Bound states of a network with eleven attractive vertices and two leads

The wires are AB, EG, GI, IJ, JM, KM of length 1; AC, BE, CD, DF, FH, HL, IL, JK, KN of length 2. Half-infinite leads start at C and K. A continuous ψ has the energy ∫ψ′² + Σαψ(vertex)², with α = −2 at A, D, F, H, I and L; α = −1 at B, E, G, K and M; α = 0 at C, J and N. Count the levels λ = −κ² below the continuum, and bound them.

Bounds on λ and κ are rounded outwards (lower ones down, upper ones up), and for the supersolution κ coth κℓ is rounded down and κ/sinh κℓ up. Percentages and factors come from the printed bounds, and are rounded up.

For given vertex values, named after the vertices, the least energy is approached with ψ linear on the wires and nearly constant on the leads:

−A²/2 + B²/2 + C² − D² + E²/2 − F² + G² − H² + I²/2 + 5J²/2 + K² − L² + M² + N²/2 − 2AB − AC − BE − CD − DF − 2EG − FH − 2GI − HL − 2IJ − IL − JK − 2JM − 2KM − KN
= (1/2)(N − K)² − (1/2)(A + 2B + C)² + (5/2)(B + 2C/5 − E/5)² + (11/10)(C − 5D/11 + 2E/11)² − (27/22)(D − 2E/27 + 11F/27)² + (10/27)(E − F/10 − 27G/10)² − (4/5)(F + G/8 + 5H/8)² − (27/16)(G − H/27 + 16I/27)² − (37/54)(H + 2I/37 + 27L/37)² − (47/74)(L + 35I/47)² + (68/47)(I − 47J/68)² + (123/68)(J − 34K/123 − 68M/123)² + (89/246)(K − 314M/89)² − (361/89)M².

With seven negative squares, there are exactly seven negative levels.

Cutting every wire at its midpoint lowers all levels, and forcing ψ = 0 at a vertex's neighbours raises the lowest. Either way, each attractive vertex is left at the centre of a star, whose κ solves one equation.

vertex | cut star | pinned star
A | κ[tanh(κ/2) + tanh(κ)] = 2, κ ≤ 1.362 | κ[coth(κ) + coth(2κ)] = 2, κ ≥ 0.742
B, E | κ[tanh(κ/2) + tanh(κ)] = 1, κ ≤ 0.888 | unbound: Σ1/ℓ = 3/2 ≥ 1
D, F, H, L | κ[2 tanh(κ)] = 2, κ ≤ 1.2 | κ[2 coth(2κ)] = 2, κ ≥ 0.957
G, M | κ[2 tanh(κ/2)] = 1, κ ≤ 1.044 | unbound: Σ1/ℓ = 2 ≥ 1
I | κ[2 tanh(κ/2) + tanh(κ)] = 2, κ ≤ 1.107 | unbound: Σ1/ℓ = 5/2 ≥ 2
K | κ[1 + tanh(κ/2) + 2 tanh(κ)] = 1, κ ≤ 0.474 | unbound: Σ1/ℓ = 2 ≥ 1

So −1.86 ≤ λ₁ ≤ −0.915.

For given vertex values, the least energy plus κ²∫ψ² is a quadratic form. Its matrix Q has the diagonal α + κ×(leads) + Σκ coth κℓ and the off-diagonals −κ/sinh κℓ. At κ = 1.17, (κ coth κℓ, κ/sinh κℓ) is (1.419, 0.804) for ℓ = 1; (1.191, 0.228) for ℓ = 2. Rounded down and applied to (8, 5, 3, 32, 4, 50, 5, 51, 7, 2, 1, 35, 2, 1), Q gives

A: 0.610×8 − 0.804×5 − 0.228×3 = 0.176
B: 1.610×5 − 0.804×8 − 0.228×4 = 0.706
C: 3.552×3 − 0.228×(8 + 32) = 1.536
D: 0.382×32 − 0.228×(3 + 50) = 0.14
E: 1.610×4 − 0.228×5 − 0.804×5 = 1.28
F: 0.382×50 − 0.228×(32 + 51) = 0.176
G: 1.838×5 − 0.804×(4 + 7) = 0.346
H: 0.382×51 − 0.228×(50 + 35) = 0.102
I: 2.029×7 − 0.804×(5 + 2) − 0.228×35 = 0.595
J: 4.029×2 − 0.804×(7 + 2) − 0.228×1 = 0.594
K: 3.971×1 − 0.228×(2 + 1) − 0.804×2 = 1.679
L: 0.382×35 − 0.228×(51 + 7) = 0.146
M: 1.838×2 − 0.804×(2 + 1) = 1.264
N: 1.191×1 − 0.228×1 = 0.963

Such a positive vector with no negative row (a supersolution) makes Q positive semidefinite, so λ₁ ≥ −1.3689. In general Q has one negative pivot for each level below −κ². Take the pivots from A to N.

At κ = 1.167 they are 0.607, 0.539, 3.29, 0.362, 1.50, 0.234, 1.40, 0.156, 1.56, 3.61, 3.95, 0.0057, 1.33, 1.17, and at 1.166 the negative one is L's −0.0089, so −1.3619 ≤ λ₁ ≤ −1.3595.
At κ = 1.096 they are 0.495, 0.122, 1.82, 0.214, 0.547, −0.072, 1.05, 0.654, 0.777, 2.99, 3.69, 0.150, 1.30, 1.10, and at 1.095 the negative ones are F's −0.10 and J's −10, so −1.2013 ≤ λ₂ ≤ −1.1990.
At κ = 1.065 they are 0.448, −0.103, 5.33, 0.179, 1.80, −0.182, 1.33, 0.552, 1.27, 3.26, 3.59, 0.0035, 0.567, 1.07, and at 1.064 the negative ones are B's −0.11, F's −0.19 and L's −0.0021, so −1.1343 ≤ λ₃ ≤ −1.1320.
At κ = 0.9 they are 0.207, −2.51, 3.02, −0.130, 1.24, 0.620, 0.891, −0.250, 0.601, 2.19, 3.01, 0.053, 0.150, 0.818, and at 0.899 the negative ones are B's −2.5, D's −0.13, H's −0.25 and M's −0.065, so −0.8100 ≤ λ₄ ≤ −0.8082.
At κ = 0.785 they are 0.053, −14.2, 2.66, −0.332, 1.06, 0.063, 0.616, −2.15, −0.069, 15.2, 2.69, 0.086, 0.075, 0.480, and at 0.784 the negative ones are B's −15, D's −0.33, H's −2.2, I's −0.076 and M's −0.025, so −0.6163 ≤ λ₅ ≤ −0.6146.
At κ = 0.512 they are −0.250, 4.41, 1.96, −0.764, 0.698, −0.440, −0.140, −0.263, 7.50, 2.71, 1.86, 0.0017, 0.129, 0.065, and at 0.511 the negative ones are A's −0.25, D's −0.77, F's −0.44, G's −0.14, H's −0.27 and L's −0.0042, so −0.2622 ≤ λ₆ ≤ −0.2611.
At κ = 0.493 they are −0.268, 4.18, 1.92, −0.790, 0.677, −0.465, −0.202, −0.299, 5.43, 2.64, 1.81, −0.098, 0.126, 0.0019, and at 0.492 the negative ones are A's −0.27, D's −0.79, F's −0.47, G's −0.20, H's −0.30, L's −0.10 and N's −0.014, so −0.24305 ≤ λ₇ ≤ −0.24206.

Against those upper bounds, κ² of the deepest cut stars overstates the binding energies by at most 37%, 21%, 28%, 79%, a factor of 2.4, a factor of 4.7 and a factor of 4.6, and the supersolution, with κ set just above the numerical ground state's, overstates the first by at most 0.70%.